Heat-bath dynamics of the paths of a 3-state Markov chain

A doubly infinite sequence of the letters a, b, c is a stationary Markov chain, whose transition matrix is [[2,1,1], [2,0,2], [2,2,0]]/4. At rate 1 each site is redrawn given all the others. Bound the generator's gap Δ in equilibrium.

All bounds are rounded outwards (lower ones down, upper ones up). The percentage width comes from the printed bounds, as does the percentage after “at least”, which is rounded down.

Minus the generator is H = Σhᵢ, with projectors hᵢ = 1 − (conditional average over site i). In each context, with a dot for that site, the odds of a:b:c are
2:1:1 in a·a
1:0:1 in a·b b·a
1:1:0 in a·c c·a
1:0:2 in b·b
1:2:0 in c·c
Elsewhere its value is forced.
The moves connect all fillings of 2 or more sites, so only constants are invariant.

Path coupling gives Δ ≥ κ if a one-site difference between two copies always heals faster, by κ, than it spreads. The same update rule extends to forbidden configurations, so the copies may pass through those. The difference heals at rate 1, and spreads at the total variation by which it shifts a neighbour's law. When the site beyond is a, b, c, that is:
difference | either side | worst total
a/b | 1/4, 1/6, 1/2 | 1
a/c | 1/4, 1/2, 1/6 | 1
b/c | 1/2, 2/3, 2/3 | 4/3
So κ = 1 − 4/3 = −1/3, which fails.

On 2 free sites (in parentheses) between fixed ones, the nonzero blocks of H are
a(aa,ab,ac,ba,bc,ca,cb)a: [[4,−1,−1,−1,0,−1,0], [−2,5,−1,0,0,0,−2], [−2,−1,5,0,−2,0,0], [−2,0,0,5,−2,−1,0], [0,0,−2,−2,4,0,0], [−2,0,0,−1,0,5,−2], [0,−2,0,0,0,−2,4]]/4, eigenvalues 0, 1/2, 1 (×2), 3/2, 2 (×2)
a(aa,ac,ba,bc,ca)b (and 3 more with this spectrum): [[12,−6,−3,0,−3], [−6,12,0,−6,0], [−6,0,17,−8,−3], [0,−6,−4,10,0], [−6,0,−3,0,9]]/12, characteristic polynomial x(x − 1)(x − 2)(6x² − 12x + 5), eigenvalues 0, (6 − √6)/6, 1, (6 + √6)/6, 2
b(aa,ac,ca)b (and 1 more with this spectrum): [[2,−1,−1], [−1,1,0], [−1,0,1]]/2, eigenvalues 0, 1/2, 3/2
b(aa,ab,ca,cb)c (and 1 more with this spectrum): [[6,−3,−3,0], [−3,7,0,−4], [−3,0,7,−4], [0,−2,−2,4]]/6, eigenvalues 0, 5/6, 7/6, 2

A short certificate, checked exactly, is M = 0.5{h₁,h₂} + 0.5{h₂,h₃} + {h₁,h₃} + ΣᵢΣ_P aᵢ(P) Pᵢ ≥ 0, where h = ΣP, with one projector P for each context:
context | a₁, a₂, a₃ | 1 − Σa
a·a | 0.3, 0.27, 0.29 | 0.14
a·b, a·c | 0.05, 0.54, 0.27 | 0.14
b·a | 0.27, 0.55, 0.04 | 0.14
b·b | 0.05, 0.8, 0.01 | 0.14
c·a | 0.27, 0.54, 0.05 | 0.14
c·c | 0.03, 0.81, 0.02 | 0.14
The anticommutators have total weight 1 at each distance up to 2, as in H², and farther terms commute and have products ≥ 0. So the translates of M add up to at most H² − 0.14H, and Δ ≥ 0.14.

The transfer matrix on a, b, c is [[2,1,1], [2,0,2], [2,2,0]]/4. From (2x + 1)x(x − 1) = 0 its top eigenvalue is 1, with left vector (2, 1, 1) and right (1, 1, 1). So P(aa) = 1/4, P(ab) = 1/8, P(ac) = 1/8, P(ba) = 1/8, P(bc) = 1/8, P(ca) = 1/8, P(cb) = 1/8.

Upper bounds. A test function Σₓe^(ikx)uₓ gives Δ ≤ f/S, its Dirichlet form over its variance, per site. Below, [w] is 1 where the string w occurs and 0 elsewhere. For u = [b] − [c] at k = π, f sums probability × rate × |change|² over one direction of each move that contributes: a(b→a) 1/8 × 1/2 × 1; a(c→a) 1/8 × 1/2 × 1; a(c→b)a 1/16 × 1/4 × 4; b(c→a)a 1/16 × 1/2 × 1; b(c→a)b 1/16 × 1/3 × 1; c(b→a)a 1/16 × 1/2 × 1; c(b→a)c 1/16 × 1/3 × 1. S is the Fourier sum of the covariances at all distances. The best few distinct bounds from each length of string, with k the best multiple of π/2 or π/3 for each u:
u | mean | covariance at distance 0, 1, … | k | S | f | Δ ≤
[a] | 1/2 | 1/4, 0, 0 | 0 | 1/4 | 11/48 | 11/12
[b] | 1/4 | 3/16, −1/16, 1/32 | π | 7/16 | 25/192 | 25/84
[a] − [b] | 1/4 | 11/16, −1/16, 1/32 | π | 15/16 | 113/192 | 113/180
[b] − [c] | 0 | 1/2, −1/4, 1/8 | π | 3/2 | 7/24 | 7/36
[ab] | 1/8 | 7/64, −1/64, 0 | π | 9/64 | 25/192 | 25/27
[bc] | 1/8 | 7/64, −1/64, 1/64 | π | 13/64 | 5/48 | 20/39
[bac] | 1/32 | 31/1024, −1/1024, −1/1024 | 2π/3 | 35/1024 | 41/1024 | 41/35
[bcb] | 1/16 | 15/256, −1/256, 3/256 | π | 27/256 | 1/12 | 64/81
Optimizing u on 2, 3, 4, 5, 6 sites (4, 10, 24, 58, 140 parameters, 0.1 s) gives Δ ≤ 0.1935, 0.1893, 0.1889, 0.1889, 0.1889 at k = π.

Lower bounds. Let εₘ be the least nonzero level of m consecutive terms with the worst fixed boundary. Terms more than 1 apart commute, so their products are ≥ 0, and ‖h‖ ≤ 1. Squaring the block and adding its translates, as Knabe did, then gives Δ ≥ (mεₘ − 1)/(m − 1). Gosset and Mozgunov's weights j(m + 1 − j) on the terms give (28/27)(ε₆ − 3/28) at m = 6. More flexibly, a semidefinite program makes Σᵢⱼhᵢhⱼ/(m − |i − j|) − γΣhᵢ/m + Y⊗1 − 1⊗Y ≥ 0 on the block, where Y acts on the excited states of m − 1 terms, within each class of strings that they connect. Over all translates Y cancels and only distant products are missing, so H² ≥ γH and Δ ≥ γ.
m | largest matrix | εₘ ≥ | that boundary | Knabe | Gosset–Mozgunov | unknowns in Y | γ | seconds
2 | 7 | 1/2 | a…a | none | none | 9 | none | 0.03
3 | 17 | 0.3587 | a…a | 0.0380 | 0.0815 | 79 | 0.152 | 0.09
4 | 41 | 0.2986 | a…a | 0.0648 | 0.117 | 528 | 0.1827 | 0.2
5 | 99 | 0.2666 | a…a | 0.0832 | 0.135 | 3244 | 0.1876 | 10
6 | 239 | 0.2472 | a…a | 0.0966 | 0.145 | – | not run | 0.2

What mattered at m = 4. Each version of that inequality is limited by a worst block state (uncertified), whose products at distance 0, 1, … add up to about the best γ, in units of its energy. With Y = 0 it has 15, 35, 35, 15% of its energy on successive terms, whereas Y forces equal shares.
version | % of its energy in the leading contexts | products by distance | γ
Y = 0 | a·a: 54.1, a·b: 9.4, a·c: 9.4, b·a: 9.4, the rest: 17.7 | 1.0000, −0.9447, 0.0172, 0.0005 | 0.0729
no products beyond distance 1 | a·a: 52, a·b: 10, a·c: 10, b·a: 10, the rest: 18 | 1.000, −0.883 | 0.116
full | a·a: 47.9, a·b: 10.5, a·c: 10.5, b·a: 10.5, the rest: 20.6 | 1.000, −0.828, 0.010, 0.0003 | 0.1827

So 0.1876 ≤ Δ ≤ 0.1889, a width of 0.69% of the upper bound. The level ε₆ exceeds Δ by at least 30%.